Barta's bound for the XY model on a ring of 20

For 20 spins 1/2, H = Σ (SᵢˣSⱼˣ + SᵢʸSⱼʸ) over 20 bonds: the path 1–2–…–20, 1–20. Bound the lowest energy E with total Sᶻ = 0, and the step from E to the lowest energy with Sᶻ = 1.

Bounds are rounded outwards (lower ones down, upper ones up) unless marked “about”, and the stars' minima are rounded down. Errors and the step's range come from the printed bounds.

Rotating the sublattice {1,3,5,7,9,11,13,15,17,19} by π about z (Marshall) makes every exchange element −1/2, so E ≥ min Hψ/ψ for any ψ > 0 on the 184,756 configurations with 10 spins down. If a counts antiparallel bonds, ψ = 1 has Hψ/ψ = −0.5a. As a is at most 20 and averages 20×2×10×10/(20×19) = 200/19, −10 ≤ E ≤ −5.263.

Take ψ = tᵃ with t = 1.19. Exchanging an antiparallel bond's spins adds −½t^(the change in a) to the diagonal energy. The worst configuration at each a:
a | configurations | down spins of the worst | Hψ/ψ
20 | 2 | {1,3,5,7,9,11,13,15,17,19} | −½(20t⁻²) ≥ −7.062
18 | 180 | {1,2,4,6,8,10,12,14,16,18} | −½(t² + 2 + 15t⁻²) ≥ −7.005
16 | 3240 | {1,2,5,6,8,10,12,14,16,18} | −½(3t² + 2 + 11t⁻²) ≥ −7.009
14 | 20,160 | {1,2,5,6,9,10,12,14,16,18} | −½(5t² + 2 + 7t⁻²) ≥ −7.012
12 | 52,920 | {1,2,5,6,9,10,13,14,16,18} | −½(7t² + 2 + 3t⁻²) ≥ −7.016
10 | 63,504 | {1,2,5,6,9,10,13,14,17,18} | −½(10t²) ≥ −7.081
8 | 35,280 | {1,2,3,4,7,8,11,12,15,16} | −½(8t²) ≥ −5.665
6 | 8640 | {1…6,9,10,13,14} | −½(6t²) ≥ −4.249
4 | 810 | {1…8,11,12} | −½(4t²) ≥ −2.833
2 | 20 | {1…10} | −½(2t²) ≥ −1.417
So E ≥ −7.081. Raising t worsens the row a = 10, and lowering it a = 20. Numerically, those values of a hold 4.5% and 0.19% of the true state's weight.

For comparison, a star of d bonds with Sᶻ = m has its lowest level at −Δ/4 − ½√((d+1)²/4 + (Δ² − 1)m²) if |m| ≤ (d − 1)/2, where Δ = 0 is the zz coupling. Its polarized states, at Δd/4, lie higher. H is the sum of the stars of 2 bonds around {1,3,5,7,9,11,13,15,17,19}, with the minima −½√(1.5² − 1×0.5²), so E ≥ −10×0.708 = −7.08.

The eigenvector certifies −6.39246 ≤ E ≤ −6.39245. Barta's and Rayleigh's bounds, each optimized, with parameters counted after symmetry and errors relative to that upper end:
  tᵃ (1 parameter, 0.4 s): −7.072 (11%) and −6.118 (4.3%)
  + pairs at distance 2 (2 parameters, 0.4 s): −7.072 (11%) and −6.289 (1.6%)
  + all pairs (9 parameters, 0.6 s): −6.39246 (<0.001%) and −6.39245 (<0.001%)
Rayleigh's best t is about 1.379, and at its unrounded value Barta's bound is about −9.5.

With 9 spins down, such functions give [−6.31376, −6.31375]. So by them alone the step lies between −6.31376 + 6.39245 = 0.07869 and −6.31375 + 6.39246 = 0.07871. That sector's eigenvector certifies [−6.31376, −6.31375], and the two eigenvectors put the difference in [0.07869, 0.07871].